A moment bootstrap for the Emery model on the Cu₂O₃ ladder

Spin-½ holes move on an infinite one-dimensional lattice with sites A, B, C, D and E in each cell. A and B are copper, and the rest oxygen. Each cell's bonds, with the far end's cell offset in brackets, are of two types:
  α (Cu–O): A–C, B–D, C–A(1), D–B(1)
  β (Cu–O): A–E, B–E
Coordination numbers are 3 for A and B, and 2 for C, D and E.

  H = Σ_bonds [−t T_ij + V n_i n_j] + Σ_sites [U d_i + ε n_i],

with T_ij = Σ_σ (c†_iσ c_jσ + h.c.), n_i = n_i↑ + n_i↓ and d_i = n_i↑ n_i↓. Here t = 1 and V = 1; U = 8, ε = 0 on A and B; U = 4, ε = 1 on C, D and E. There are n = 2/5 holes per site, or 2 per cell, and e is the ground-state energy per site. Which families of operators raise the lower bound on e most?

Bounds on e are rounded outwards (lower ones down, upper ones up), and a tiny safety margin can shift even round values. Gaps and percentages come from the rounded bounds.

For any operators O_a, the matrix ⟨O_a† O_b⟩ is positive semidefinite. The expectation values (moments) of a ground state averaged over the symmetries of H obey this. So the least energy of all symmetric moments that do, and that have the given density, is a lower bound, which a sum of squares certifies. Sites are named by position, so B1 is site B of cell 1. The equations of motion
  [c↑(A1), H] = −[c↑(C0) + c↑(C1) + c↑(E1)] + 8 n↓(A1) c↑(A1) + [n(C0) + n(C1) + n(E1)] c↑(A1),
  [c↑(C0), H] = −[c↑(A0) + c↑(A1)] + c↑(C0) + 4 n↓(C0) c↑(C0) + [n(A0) + n(A1)] c↑(C0),
  [c↑(E0), H] = −[c↑(A0) + c↑(B0)] + c↑(E0) + 4 n↓(E0) c↑(E0) + [n(A0) + n(B0)] c↑(E0)
suggest which O to try.

Positive density matrices on single bonds, kept throughout, give e ≥ −0.8001. At that optimum the amplitudes g = ⟨c†_i↑ c_j↑⟩ around site A have Σg² = 3 × 0.200² ≈ 0.120, within Pauli's limit ⟨n↑⟩(1 − ⟨n↑⟩) = 0.300 × 0.700 ≈ 0.210. Operators are taken from windows: those of radius 0 to 3, counted in bonds, around the site C0 hold 1, 3, 7 and 11 sites. Taking as O every c_i and c†_i in the largest window gives −0.6901. That optimum has Σg² = 2 × 0.187² + 0.155² ≈ 0.094. The site is empty, spin up, spin down or doubly occupied with probabilities 0.391, 0.3045, 0.3045 and 0, for which Cauchy–Schwarz allows 0.3045(√0.391 + √0)² ≈ 0.119. Adding b_iσ = (2n_i,−σ − 1)c_iσ gives −0.6422. With windows of radius 0, 1, 2 and 3 this bound is −0.8001, −0.8000, −0.6913 and −0.6422.

Upper bounds come from trial states. Uncorrelated sites, filled at random so as to minimize just the on-site terms, have energy 0. A Hartree–Fock state in a doubled cell (local spins up to 0.35, hardly any net spin) gives e ≤ −0.4256. Matrix-product states of bond dimension 16, 40 and 100 give e ≤ −0.4392, −0.4444 and −0.4455. A gap is the distance from a lower bound to −0.4455, relative to the energy 0.4455 gained over the uncorrelated sites.

Each round now tries every remaining family and keeps the best. One-site operators fill the window of radius 3, and the others that of radius 2, which has 6 bonds. Here a pair i, j is a bond; a triple i, j, k is any three connected sites; l is two bonds from i; ñ_i = n_i − 1; S is the spin. Adjoints and all spin components are included. The 3-site ρ is the density matrix of the sites A0 B0 E0, A0 C0 E0, A0 C0 A1 and C0 A1 C1. A ground state also has ⟨[H, O]⟩ = 0, which is tried for number-conserving O of low degree whose equation needs no new moments. Trials above a size limit were skipped. Each entry is the rise of the rounded lower bound, in percent of the distance 0.1967 from −0.6422 to the upper bound, and 0 stands for anything under 0.05.
family | new moments at first | round 1 | round 2 | round 3 | round 4 | round 5 | round 6
{n_i, n_i², S_i, c†_i c_j} | 165 | 41.0 | 3.5 | 0.5 | 0 | 0.2 | not tried
{c_i c_i, c_i c_j} | 53 | 16.8 | 0 | 0 | 0.1 | 0 | 0
ñ_i c_j | 110 | 41.1 | 16.8 | kept | kept | kept | kept
S_i c_j | 128 | 52.7 | kept | kept | kept | kept | kept
c†_i c_j c_j | 109 | 0 | 0.9 | 0.8 | 0.6 | 0.5 | kept
S_i S_j | 21 | 0 | 0 | 0 | 0 | 0 | 0
{c†_i b_j, b†_i b_j} | 193 | 20.5 | 0 | 0 | 0 | 0 | not tried
S_i b_j | 128 | 42.3 | 1.0 | 1.5 | 0.6 | not tried | not tried
c†_i c_j c_k | 575 | 22.1 | 11.4 | 6.0 | kept | kept | kept
S_i c_l | 164 | 4.5 | 2.1 | 1.7 | 0.5 | not tried | not tried
3-site ρ | 215 | 36.6 | 11.9 | 3.2 | 1.2 | kept | kept
⟨[H, O]⟩ = 0 | 0 | no equations | no equations | 0.1 | 0.3 | 0.3 | 0.3
Once S_i c_j is in, the gain from c†_i c_j c_j grows from 0% to 0.9%. Most of what S_i b_j offered in round 1 is also supplied by S_i c_j. Most of what {n_i, n_i², S_i, c†_i c_j} offered in round 1 is also supplied by S_i c_j.

In the ladder each row adds to those above it. The last columns are some uncertified means at one optimum. Sums and limits use their unrounded values.
added | moments | largest matrix | seconds for this solve alone | lower bound | gap | d_i on A and B | T_ij on α | n_i n_j on α | T_ij on β | n_i n_j on β | Σg² | its Cauchy–Schwarz limit
bonds only | 26 | 4 | <0.1 | −0.8001 | 80% | 0.000 | 0.800 | 0.000 | 0.800 | 0.000 | 0.120 | 0.120
c_i | 43 | 11 | <0.1 | −0.6901 | 55% | 0.000 | 0.748 | 0.000 | 0.620 | 0.000 | 0.094 | 0.119
b_i | 85 | 22 | <0.1 | −0.6422 | 44% | 0.00007 | 0.692 | 0.0005 | 0.650 | 0.0005 | 0.086 | 0.125
S_i c_j | 213 | 34 | <0.1 | −0.5386 | 21% | 0.006 | 0.632 | 0.037 | 0.650 | 0.033 | 0.076 | 0.150
ñ_i c_j | 356 | 46 | 0.1 | −0.5055 | 13% | 0.007 | 0.636 | 0.063 | 0.654 | 0.057 | 0.077 | 0.153
c†_i c_j c_k | 1161 | 88 | 2 | −0.4936 | 11% | 0.007 | 0.626 | 0.070 | 0.651 | 0.063 | 0.076 | 0.151
3-site ρ | 1282 | 88 | 2 | −0.4913 | 10% | 0.007 | 0.628 | 0.070 | 0.646 | 0.065 | 0.075 | 0.150
c†_i c_j c_j | 1514 | 100 | 3 | −0.4904 | 10% | 0.007 | 0.627 | 0.070 | 0.646 | 0.066 | 0.075 | 0.150
⟨[H, O]⟩ = 0 | 1514 | 100 | 3 | −0.4898 | 9.9% | 0.007 | 0.628 | 0.071 | 0.650 | 0.068 | 0.076 | 0.152

From the bound −0.4898 after round 6, leaving out c_i costs 0.0193; c†_i c_j c_k costs 0.0079; ñ_i c_j costs 0.0064; S_i c_j costs 0.0058; b_i costs 0.0049; 3-site ρ costs 0.0021; c†_i c_j c_j costs 0.0009; ⟨[H, O]⟩ = 0 costs 0.0006.

The gap 0.0443 of the best bound splits among the terms of H by the difference of their uncertified means:
term | coefficient per site | mean in the bound | in the best trial state | part of the gap
d_i on A and B | 3.2 | 0.0073 | 0.0048 | −0.008
d_i on C and D | 1.6 | 0.0054 | 0.0067 | 0.002
n_i on C and D | 0.4 | 0.2515 | 0.2208 | −0.012
d_i on E | 0.8 | 0.0057 | 0.0059 | 0.0002
n_i on E | 0.2 | 0.2578 | 0.2120 | −0.009
T_ij on α bonds | −0.8 | 0.6281 | 0.5853 | 0.034
n_i n_j on α bonds | 0.8 | 0.0708 | 0.0739 | 0.002
T_ij on β bonds | −0.4 | 0.6499 | 0.5659 | 0.034
n_i n_j on β bonds | 0.4 | 0.0681 | 0.0710 | 0.001

Result: −0.4898 ≤ e ≤ −0.4455, a gap of 9.9%. The best mean-field energy found, −0.4256, is too high by 0.0199 to 0.0642.